Weighted clusters for a compass-type model on the J₁–J₂–J₃ square lattice, K = (1, 0.2, 0.2)

Spins 1/2 with Pauli matrices σ = (X, Y, Z) sit on the infinite J₁–J₂–J₃ square lattice. Its 2D cell has two sites (A1, A2), and A2(1,0) is A2 shifted by (1,0) cells. Each cell's twelve bonds form three symmetry classes:
class 1, K₁ = 1: x-bonds A1–A2, A1–A2(1,0), A1–A2(0,1), A1–A2(1,1) (first neighbours, making a connected net)
class 2, K₂ = 0.2: y-bonds A1–A1(1,0), A1–A1(0,1); z-bonds A2–A2(1,0), A2–A2(0,1) (second neighbours, making separate nets)
class 3, K₃ = 0.2: y-bonds A1–A1(1,1), A1–A1(1,−1); z-bonds A2–A2(1,1), A2–A2(1,−1) (third neighbours, making separate nets)
H = Σ K σᵞᵢσᵞⱼ counts each bond once. Here γ is the bond's own axis. Bound the ground-state energy per site, e.

Bounds are rounded outwards (lower ones down, upper ones up). Gaps and percentages come from the printed numbers.

Let k₁, k₂, k₃ be the means of ⟨σᵞσᵞ⟩ over each class. Then e = 2k₁ + 0.4 k₂ + 0.4 k₃. A symmetry that permutes the bonds' axes permutes X, Y and Z with them, by a rotation that includes time reversal if the permutation is odd. A site's half of its bonds splits by axis into anticommuting sums, with norms (2, 0.8) at A1. Their squares add, so e ≥ −√(2² + 0.8²) ≥ −2.1541.

Any state bounds e from above. These repeat a unit along the given cell vectors, perhaps with commuting or disjoint gates on top, so that interval arithmetic can evaluate them on the infinite lattice.
optimized unit | repeated by | e ≤
two unentangled spins | (1,0) (0,1) | −2 + 10⁻⁶
two spins with 12 commuting gates exp(−iθSᶻSᶻ), one a bond, in local axes | (1,0) (0,1) | −2.0093
one 16-site cluster | (2,2) (2,−2) | −2.0050
one 16-site cluster joined by three 4-site gates | (2,−2) (1,3) | −2.0062

For Anderson's cluster bound, spread one cell's total couplings, 4 for k₁, 0.8 for k₂ and 0.8 for k₃, over the matching terms in a cluster, to make an operator W. Averaged over its symmetry copies, ⟨W⟩ = 2e in the ground state, so e ≥ λ/2 for its lowest eigenvalue λ. The weights can be tuned, and other terms added with weights that cancel over equivalent places, since neither changes that average. These are five of 38 clusters tried with tuned weights, each the best trade-off of bound and simplicity in its size range, except III, picked as a weaker contrast:
I, a square with two of its 24 neighbours: A1, A2, A2(1,−1), A1(1,−1), A1(0,−1), A2(1,0)
II, a triangle with five of its 18 neighbours: A1, A2, A1(0,−1), A2(1,0), A1(−1,0), A1(−1,−1), A2(1,1), A2(1,−1)
III, a class-3 bond with six of its 19 neighbours: A1, A1(1,1), A2, A2(2,2), A2(1,0), A2(0,1), A2(2,1), A2(1,2)
IV, a triangle with eight of its 20 neighbours: A1, A2, A1(−1,−1), A1(−1,0), A1(0,−1), A2(1,−1), A2(−1,1), A2(1,0), A2(−1,0), A2(0,1), A2(0,−1)
V, a class-2 bond with twelve of its 16 neighbours: A1, A1(1,0), A2(1,0), A2(1,1), A1(−1,0), A1(2,0), A1(0,1), A1(0,−1), A1(1,1), A1(1,−1), A2, A2(0,1), A2(2,0), A2(2,1)

The table has certified lower bounds on e, with the number of free weights in brackets. The gap is from a row's best bound to the best trial state's energy, relative to that energy's magnitude, 2.0093.
cluster | sites | bonds by class | equal weights | tuned weights | added pair terms | added four-site terms | gap | seconds
I | 6 | 7+4+2 | −2.0460 | −2.0369 (2) | −2.0369 (5) | −2.0368 (10) | 1.4% | 0.3
II | 8 | 8+7+4 | −2.0289 | −2.0248 (8) | −2.0239 (33) | not run | 0.73% | 0.5
III | 8 | 6+4+5 | −2.0465 | −2.0435 (3) | −2.0304 (12) | −2.0298 (20) | 1.0% | 1
IV | 11 | 14+12+8 | −2.0229 | −2.0197 (10) | −2.0149 (39) | not run | 0.28% | 2
V | 14 | 20+16+12 | −2.0194 | −2.0156 (12) | −2.0139 (64) | not run | 0.23% | 51
On V, tuned weights close 38% of the gap from −2.0194 and added pair terms 17%.

Number the sites of II from 1 to 8. Each row's terms share its weight evenly.
for | terms | equal weight | mean in a ground state of that W | tuned weight
k₁ | 1–2, 2–3 | 1 | −0.987 | 1.9
k₁ | 1–4, 3–4 | 1 | −0.988 | 0
k₁ | 1–7, 3–8 | 1 | −0.988 | 0.23
k₁ | 2–5, 2–6 | 1 | −0.983 | 1.87
k₂ | 1–3 | 4/35 | −0.029 | 0.14
k₂ | 1–5, 3–6 | 8/35 | −0.041 | 0.26
k₂ | 2–4 | 4/35 | −0.023 | 0.23
k₂ | 4–7, 4–8 | 8/35 | −0.076 | 0.04
k₂ | 5–6 | 4/35 | −0.091 | 0.13
k₃ | 1–6, 3–5 | 0.4 | −0.094 | 0.3
k₃ | 2–7, 2–8 | 0.4 | −0.081 | 0.5
Equal weights let k₂ be −0.091 on 5–6 but −0.023 on the equivalent 2–4. Tuning gives these two terms the weights 0.13 and 0.23, and both means become −0.054 in a mixture of the tuned W's lowest states. With these rounded weights, interval Cholesky factorization proves W ≥ −4.0496, so e ≥ −2.0248.

That optimum still tells apart operators that the lattice makes equivalent. Added terms equalize the set below, the best of up to four tried, using one of the 25 further free weights.
added terms | mean beforehand | weight
Z₃Z₅, Z₁Z₆ | 0.073 | 0.26
Y₂Y₇, Y₂Y₈ | 0.065 | −0.26
The eleven earlier weights are now 1.98, 0.03, 0.03, 1.96, 0.14, 0.28, 0.22, 0.02, 0.14, 0.54, 0.26. With this rounding, W ≥ −4.0481, so e ≥ −2.0241, a gain of 0.0007. The table's −2.0239 comes from a separate certificate, with all 33 free weights tuned to seven decimals.

The best lower bound is the table's entry for V with added pair terms, whose certificate isn't printed. So −2.0139 ≤ e ≤ −2.0093, which is 0.0093 to 0.0139 below the unentangled state's −2.
uncertified mean | optimum of cluster V | best trial state | difference × coefficient in e
k₁ | −0.9935 | −0.9957 | −0.0044
k₂ | −0.0191 | −0.0216 | −0.0010
k₃ | −0.0481 | −0.0233 | 0.0099
The last column adds up to 0.0045, which differs from cluster V's gap of 0.0046 owing to rounding.

Retuning cluster IV, without added terms, at other values of K₃ gives these bounds, beside its uncertified means:
K₃ | e ≥ | k₁ | k₂ | k₃
−0.4 | −2.0718 | −0.96 | −0.08 | 0.16
−0.2 | −2.0238 | −0.99 | −0.05 | 0.08
0 | −2.0070 | −1.00 | −0.04 | 0.005
0.4 | −2.0612 | −0.97 | −0.03 | −0.14
0.6 | −2.1340 | −0.92 | −0.02 | −0.23
1 | −2.4235 | −0.68 | −0.01 | −0.53
Used as a trial state at another K₃, the original ground state has energy e + (2k₃)(K₃ − 0.2), which can't be below that row's bound. Since e ≤ −2.0093, K₃ = 0.4 gives k₃ ≥ (−2.0612 + 2.0093)/0.4 ≥ −0.130 and K₃ = 0 gives k₃ ≤ (−2.0070 + 2.0093)/(−0.4) ≤ −0.005.